Making a bootstrap see the offset charge of a loop of three Josephson junctions

Superconducting islands 1 and 2 and the ground, 0, are joined by the junctions 1–0, 1–2 (area 0.75) and 2–0. A junction of the default area, 1, has capacitance C and Josephson energy 0.5, in units of e²/2C. A further capacitance 0.5C joins each of 1–0 and 2–0. H = 4(n − g)ᵀc⁻¹(n − g) + V, where c is the capacitance matrix in units of C, nⱼ = −i ∂/∂φⱼ counts Cooper pairs, with no cut-off, the offset charges are g = (0.2, 0), and
  V = −0.5 cos φ₁ − 0.5 cos φ₂ − 0.375 cos(φ₁ − φ₂).
Bound the ground energy E₀.

Bounds, including those on the charging energy, ε and the shift, are rounded outwards (lower ones down, upper ones up). Gaps and percentages come from the printed numbers.

Here c = [2.25, −0.75; −0.75, 2.25], so the charging energy at g = 0 is (6n₁² + 4n₁n₂ + 6n₂²)/3. With the offsets it is (150n₁² + 100n₁n₂ + 150n₂² − 60n₁ − 20n₂ + 6)/75. With uⱼ = exp(iφⱼ), n − g has the same commutators as n, so squares alone can't prove more than the ground energy at g = 0. But charges are integers, which makes each of these products P nonnegative:
  n₁(n₁ − 1), n₂(n₂ − 1), (n₁ + n₂)(n₁ + n₂ − 1), (n₁ − n₂)(n₁ − n₂ − 1)

Subtracting
  0.4n₁(n₁ − 1)
leaves the charging energy (120n₁² + 100n₁n₂ + 150n₂² − 30n₁ − 20n₂ + 6)/75, which is at least 0.0535 for all real n. Its offset can only raise the energy, so E₀ ≥ 0.0535 + min ε, where ε is the local energy of any exp F under (24n₁² + 20n₁n₂ + 30n₂²)/15 + V. Take
  F = 0.27 cos φ₁ + 0.22 cos φ₂ + 0.15 cos(φ₁ − φ₂)
  ∂₁F = −0.27 sin φ₁ − 0.15 sin(φ₁ − φ₂)
  ∂₂F = −0.22 sin φ₂ + 0.15 sin(φ₁ − φ₂)
  ε = −0.13222 − 0.112 cos φ₁ − 0.0978 cos φ₂ + 0.05832 cos 2φ₁ + 0.0396 cos(φ₁ + φ₂) − 0.0746 cos(φ₁ − φ₂) + 0.0484 cos 2φ₂ + 0.0378 cos(2φ₁ − φ₂) + 0.044 cos(φ₁ − 2φ₂) + 0.0255 cos(2φ₁ − 2φ₂)
A sum of squares proves ε ≥ −0.35, so E₀ ≥ −0.2965. On the charge states (0, −1), (0, 0), (0, 1), (1, −1), (1, 0),
  H = [176/75, −0.25, 0, −0.25, 0; −0.25, 0.08, −0.25, −0.1875, −0.25; 0, −0.25, 136/75, 0, −0.1875; −0.25, −0.1875, 0, 166/75, −0.25; 0, −0.25, −0.1875, −0.25, 1.28],
and the vector (0.12, 1, 0.16, 0.12, 0.23) gives E₀ ≤ −0.067.

Level L imposes ⟨O†O⟩ ≥ 0 on products of up to L of V's exponentials, or up to L − 1 and one charge, and ⟨O†PO⟩ ≥ 0 on products of up to L − 1. The duals are checked exactly. The gap is the distance to the best upper bound, relative to the shift E₀(g) − E₀(0) ≈ 0.0628.

L | free moments | lower bound without P | with P | gap | seconds
1 | 20 | −0.313 | −0.291 | 2.9 | 0.03
2 | 98 | −0.17878 | −0.11899 | 0.11 | 0.5
3 | 248 | −0.17484 | −0.11212 | 0.0019 | 8

A trial state with all |nⱼ| ≤ 15 gives E₀ ≤ −0.11200. At g = 0, the last bound without P and a similar trial state put E₀(0) in [−0.17484, −0.17476], so the shift lies in [0.06264, 0.06284]. At level 2 the heaviest term with P is about 0.50 O†PO, with P = n₁(n₁ − 1) and O ≈ 1 − 0.2u₂ + 0.2u₂⁻¹ − 0.1u₁⁻¹, rounded to tenths and without any smaller terms.

kept at level 2 (selected cases) | lower bound | part of the full gain
no P | −0.17878 | 0%
only ⟨P⟩ ≥ 0 | −0.15148 | 45.7%
only single islands' P | −0.11964 | 98.9%
only P = n₁(n₁ − 1) | −0.12393 | 91.7%
only P = n₂(n₂ − 1) | −0.17878 | 0%
only P = (n₁ + n₂)(n₁ + n₂ − 1) | −0.14015 | 64.6%
everything | −0.11899 | 100%

The last optimum without P has ⟨n⟩ = g, and its least ⟨P⟩ is ⟨n₁(n₁ − 1)⟩ = −0.11, which no integer charge allows.

As the first offset varies:

g₁ | E₀, from level 2 and a trial state
0 | [−0.1788, −0.1747]
0.1 | [−0.1642, −0.1586]
0.3 | [−0.0488, −0.0410]
0.4 | [0.0294, 0.0360]